Building Bazley's bound for ¹A₁, ³A₁ and ³E₁ in LiH₅⁶⁺ (pentagonal pyramid, R = 1.5 bohr)

Two electrons move in the continuum around fixed nuclei: Li is the apex of a pentagonal pyramid with every edge R, and H(1), H(2), H(3), H(4) and H(5) go round its base, where R = 1.5. In atomic units Ĥ = h₁ + h₂ + 1/r₁₂, with h = −∇²/2 − 3/r_Li − 1/r_H(1) − 1/r_H(2) − 1/r_H(3) − 1/r_H(4) − 1/r_H(5). Energies omit the nuclear repulsion, 5·1/1.5 + 5·3/1.5 + 5·1/2.427 ≈ 15.393. The point group is C5v, with Li at (0, 0, 0.49) and H(1) at (1.28, 0, −0.30) and the others placed by symmetry. In each of the sectors ¹A₁ (totally symmetric), ³A₁ and ³E₁ (transforming like x), the levels are E₀ ≤ E₁ ≤ …, with each multiplet counted once. Which configurations carry the lower bound on E₀?

Bounds are rounded outwards (lower ones down, upper ones up). Gaps and percentages come from the printed numbers.

The states of h below −1.45 are counted by the eigenvalues above 1 of its Birman–Schwinger kernel. Expanding that in 1710 Sturmians, with a bound on the rest, shows that eigenvalue number 30 is at most 0.963, so there are only 29: 9×a₁ + 6×e₁ + 4×e₂. Gaussian orbitals |i⟩ approximate those, and 2×e₂ + 3×a₁ + 2×e₁ more, marked °, allow for correlation. Bounds on their residuals prove h ≥ Σ eᵢ|i⟩⟨i| − 1.45(1 − P), where P projects on all 40. These are the main ones used below, with their radius about the centre of charge, their mean inverse distance from each kind of centre (which shows where they sit) and their e:

orbital | √⟨r²⟩ | ⟨1/r_Li⟩ | ⟨1/r_H(1)⟩ | e
1a₁ | 0.727 | 2.96 | 0.68 | −7.871
2a₁ | 1.26 | 1.06 | 0.78 | −4.780
1e₁ | 1.34 | 0.87 | 0.77 | −4.554
3a₁ | 1.67 | 0.93 | 0.56 | −3.591
2e₁ | 1.8 | 0.74 | 0.59 | −2.960
4a₁ | 1.9 | 0.64 | 0.55 | −2.841
5a₁ | 2.3 | 0.70 | 0.50 | −2.568
3e₁ | 2.5 | 0.55 | 0.47 | −2.431
6a₁ | 3.0 | 0.52 | 0.39 | −2.058
4e₁ | 2.6 | 0.46 | 0.44 | −1.906
9a₁ | 3.8 | 0.42 | 0.33 | −1.571
6e₁ | 4.1 | 0.36 | 0.31 | −1.506
8e₁° | 2.4 | 0.90 | 0.63 | −0.595
12a₁° | 2.1 | 2.36 | 0.63 | −0.429

Without repulsion a configuration has its bare energy, the sum of its e. A state with an electron outside P is only known to lie above −7.871 − 1.45 = −9.321, a ceiling on every bound from these orbitals. Bazley's projection restores part of the repulsion: by Cauchy–Schwarz, 1/r₁₂ is at least the operator that is (Q r₁₂ Q)⁻¹ on a set Q of configurations and 0 elsewhere, so that replacement lowers every level. A bound is set either by an eigenvalue of the matrix inside Q or by something left outside. Q starts from the lowest configuration. Each later step adds the lowest one outside if that holds the bound down, and otherwise the one that gains most at that step. The first few give a certificate: with their bare energies D on a diagonal and a rounded matrix M ≥ Q r₁₂ Q, completing squares in D + M⁻¹ − x leaves as many negative ones as there are eigenvalues below x. That is done with the exact M⁻¹ and shown rounded, without terms under 0.0005, and rounding M and x can leave it a little below the table's row for the same configurations. The conclusions use each table's last row, and not these short certificates.

¹A₁ has 12·13/2 (a₁⊗a₁) + 8·9/2 (e₁⊗e₁) + 6·7/2 (e₂⊗e₂) = 135 configurations. From above, 64 correlated Gaussians give −14.0509, which leaves 1.6911 to recover from bare (1a₁)².

added to Q | its bare energy | bound set by | E₀ ≥ | recovered
(1a₁)² | −7.871 − 7.871 = −15.742 | Q's matrix | −14.393 | 79.8%
1a₁ 2a₁ | −7.871 − 4.780 = −12.651 | Q's matrix | −14.351 | 82.3%
1a₁ 3a₁ | −7.871 − 3.591 = −11.462 | Q's matrix | −14.329 | 83.6%
1a₁ 12a₁° | −7.871 − 0.429 = −8.300 | Q's matrix | −14.315 | 84.4%
1a₁ 5a₁ | −7.871 − 2.568 = −10.439 | Q's matrix | −14.296 | 85.5%
1a₁ 9a₁ | −7.871 − 1.571 = −9.442 | Q's matrix | −14.280 | 86.5%
1a₁ 6a₁ | −7.871 − 2.058 = −9.929 | Q's matrix | −14.274 | 86.8%
all 135 |  | Q's matrix | −14.182 | 92.2%

For the first three, with x = −14.332:

rows of M | rows of M⁻¹, to four decimals | diagonal of D + M⁻¹ − x
0.742  −0.210  −0.157 | 1.4337  0.2056  0.1314 | 0.0237
−0.210  1.374  0.141 | 0.2056  0.7644  −0.0506 | 2.4454
−0.157  0.141  1.492 | 0.1314  −0.0506  0.6889 | 3.5589

The quadratic form is about 3.559(v₃ + 0.037v₁ − 0.014v₂)² + 2.445(v₂ + 0.085v₁)² + 0.0013v₁². Outside Q nothing is below 1a₁ 4a₁ at −10.712, so E₀ ≥ −14.332, against the table's −14.329.

³A₁ has 12·11/2 (a₁⊗a₁) + 8·7/2 (e₁⊗e₁) + 6·5/2 (e₂⊗e₂) = 109 configurations. From above, 64 correlated Gaussians give −11.9074, which leaves 0.7436 to recover from bare 1a₁ 2a₁.

added to Q | its bare energy | bound set by | E₀ ≥ | recovered
1a₁ 2a₁ | −7.871 − 4.780 = −12.651 | Q's matrix | −11.982 | 90.0%
1a₁ 5a₁ | −7.871 − 2.568 = −10.439 | Q's matrix | −11.968 | 91.9%
1a₁ 4a₁ | −7.871 − 2.841 = −10.712 | Q's matrix | −11.962 | 92.7%
2a₁ 3a₁ | −4.780 − 3.591 = −8.371 | Q's matrix | −11.958 | 93.2%
1a₁ 12a₁° | −7.871 − 0.429 = −8.300 | Q's matrix | −11.955 | 93.6%
1a₁ 9a₁ | −7.871 − 1.571 = −9.442 | Q's matrix | −11.951 | 94.1%
1e₁ 2e₁ | −4.554 − 2.960 = −7.514 | Q's matrix | −11.948 | 94.5%
all 109 |  | Q's matrix | −11.921 | 98.2%

For the first three, with x = −11.963:

rows of M | rows of M⁻¹, to four decimals | diagonal of D + M⁻¹ − x
1.494  −0.296  −0.200 | 0.6948  0.0871  0.0612 | 0.0068
−0.296  2.228  0.191 | 0.0871  0.4634  −0.0356 | 1.9874
−0.200  0.191  1.998 | 0.0612  −0.0356  0.5100 | 1.7610

The quadratic form is about 1.987(v₂ + 0.044v₁ − 0.018v₃)² + 1.760(v₃ + 0.036v₁)² + 0.0007v₁². Outside Q nothing is below 1a₁ 3a₁ at −11.462, so E₀ ≥ −11.963, against the table's −11.962.

³E₁ has 12·8 (a₁⊗e₁) + 8·6 (e₁⊗e₂) + 6·5/2 (e₂⊗e₂) = 159 configurations. From above, 64 correlated Gaussians give −11.6744, which leaves 0.7506 to recover from bare 1a₁ 1e₁.

added to Q | its bare energy | bound set by | E₀ ≥ | recovered
1a₁ 1e₁ | −7.871 − 4.554 = −12.425 | Q's matrix | −11.752 | 89.7%
1a₁ 3e₁ | −7.871 − 2.431 = −10.302 | Q's matrix | −11.739 | 91.4%
1a₁ 2e₁ | −7.871 − 2.960 = −10.831 | Q's matrix | −11.732 | 92.3%
1e₁ 3a₁ | −4.554 − 3.591 = −8.145 | Q's matrix | −11.725 | 93.3%
1a₁ 6e₁ | −7.871 − 1.506 = −9.377 | Q's matrix | −11.723 | 93.5%
1a₁ 8e₁° | −7.871 − 0.595 = −8.466 | Q's matrix | −11.718 | 94.2%
2a₁ 2e₁ | −4.780 − 2.960 = −7.740 | Q's matrix | −11.715 | 94.6%
all 159 |  | Q's matrix | −11.687 | 98.3%

For the first three, with x = −11.733:

rows of M | rows of M⁻¹, to four decimals | diagonal of D + M⁻¹ − x
1.486  −0.294  −0.213 | 0.7011  0.0845  0.0801 | 0.0091
−0.294  2.372  0.072 | 0.0845  0.4323  −0.0073 | 1.8633
−0.213  0.072  1.788 | 0.0801  −0.0073  0.5691 | 1.4711

The quadratic form is about 1.863(v₂ + 0.045v₁ − 0.004v₃)² + 1.471(v₃ + 0.055v₁)² + 0.0009v₁². Outside Q nothing is below 1a₁ 4e₁ at −9.777, so E₀ ≥ −11.733, against the table's −11.732.

Taking out of the full Q every configuration with an orbital of one symmetry lowers the bounds by:

orbitals | ¹A₁ | ³A₁ | ³E₁
a₁ | 1.560 (to bare (1a₁)²) | 0.730 (to bare 1a₁ 2a₁) | 0.738 (to bare 1a₁ 1e₁)
e₁ | 0.037 | 0.010 | 0.738 (to bare 1a₁ 1e₁)
e₂ | 0.001 | under 0.001 | 0.009

The full bounds took 56 s. In the vector that attains each (uncertified), the slack comes from the projected repulsion and from replacing h by e. Those two parts reach from the unrounded bound up to that vector's own true energy, and so need not add up to the gap to the Gaussians' upper bound. That gap is also given relative to the ionization energy (the ion's ground energy, from a separate trial function, less this level's upper bound: −7.869 + 14.050 = 6.181 for ¹A₁, −7.869 + 11.907 = 4.038 for ³A₁, −7.869 + 11.674 = 3.805 for ³E₁).

sector | leading weights | true − projected repulsion | ⟨h₁ + h₂⟩ − bare | gap
¹A₁ | (1a₁)² 0.978, 1a₁ 2a₁ 0.014, 1a₁ 3a₁ 0.0035 | 1.6168 − 1.4733 = 0.1435 | 0.0071 | 0.1311 (2.1%)
³A₁ | 1a₁ 2a₁ 0.990, 1a₁ 5a₁ 0.0034, 1a₁ 4a₁ 0.0022 | 0.7198 − 0.7091 = 0.0107 | 0.0038 | 0.0136 (0.34%)
³E₁ | 1a₁ 1e₁ 0.989, 1a₁ 2e₁ 0.0046, 1a₁ 3e₁ 0.0038 | 0.7249 − 0.7140 = 0.0109 | 0.0028 | 0.0126 (0.33%)